Relaxation rate of a birth–death process with inflow

A count n = 0, 1, 2, … rises by one at rate b(n) = 12 (inflow) and falls by one at rate d(n) = n + 0.1n(n − 1)(n − 2) (decay + three-body loss). Bound the generator's gap Δ, with no cut-off on n.

Bounds are rounded outwards (lower ones down, upper ones up), and the constant B in Hardy's inequality is rounded up. Percentages come from the printed bounds.

For any observable f, the differences f(n+1) − f(n) decay under a tridiagonal matrix whose row n is −d(n), a(n) = b(n) + d(n+1), −b(n+1). Constants drop out, so its lowest level is Δ. A positive trial vector with successive ratios v(n) gives Chen's Barta-type bound Δ ≥ inf κ(n), κ = a(n) − d(n)/v(n−1) − b(n+1)v(n).
With v = 1, κ = 0.3n² − 0.3n + 1, and runs 1, 1, 1.6, 2.8, 4.6, 7, …. Its least value is at n = 0, so Δ ≥ 1.

From π(n+1)/π(n) = b(n)/d(n+1), the equilibrium π runs 0.00056, 0.0067, 0.040, 0.135, 0.252, 0.275, 0.184, 0.079, 0.023, 0.0046, …, with median 5. Hardy's inequality gives Δ ≥ 1/(4B), where B is the largest product of a tail's probability and the resistance Σ1/(πb) between it and the median. From the unrounded π, the largest on each side are 0.18223 × 0.94950 for n ≤ 3 and 0.29018 × 0.30274 for n ≥ 6. So Δ ≥ 1/(4 × 0.174) ≥ 1.43.

To force κ ≥ x, take p(n) = b(n+1)v(n) from the pivots p(n) = a(n) − x − b(n)d(n)/p(n−1):
n | b | d | a | p at x = 4.9, rounded down | at 5.1, up
0 | 12 | 0 | 13 | 8.1 | 7.9
1 | 12 | 1 | 14 | 7.61 | 7.39
2 | 12 | 2 | 15.6 | 7.54 | 7.26
3 | 12 | 3.6 | 18.4 | 7.77 | 7.35
4 | 12 | 6.4 | 23 | 8.21 | 7.46
5 | 12 | 11 | 30 | 9.02 | 7.21
6 | 12 | 18 | 40 | 11.1 | 4.95
7 | 12 | 28 | 53.6 | 18.4 | −19.3
8 | 12 | 41.6 | 71.4 | – | –
As p(7) ≥ b(8), continue with v = 1. Then κ(8 + j) − 4.9 ≥ 0.3j² + 4.5j + 12.9 ≥ 0, so Δ ≥ 4.9. The pivot −19.3 shows that a finite block has a level at or below 5.1, so Δ ≤ 5.1.

The same two tests, with x optimized:
pivots kept | tail v | Δ ≥ | Δ ≤ | width over the best upper bound | seconds
2 | 1 | 0.999 | 10.1 | 182% | 0.04
3 | 1 | 1.50 | 8.23 | 134% | 0.04
5 | 1 | 3.53 | 6.12 | 52% | 0.04
7 | 1 | 4.86 | 5.18 | 6.4% | 0.04
9 | 1 | 5.0014 | 5.0121 | 0.21% | 0.04
10 | 1 | 5.00437 | 5.00560 | 0.025% | 0.03
12 | 1 | 5.00470 | 5.00472 | <0.001% | 0.04

So 5.00470 ≤ Δ ≤ 5.00472, a width of under 0.001% of the upper bound. Hardy reaches 29% of that bound, and v = 1 reaches 20%. The test function n has ⟨b⟩/Var n ≈ 12.0/2.01, about 1.19 times that bound (uncertified).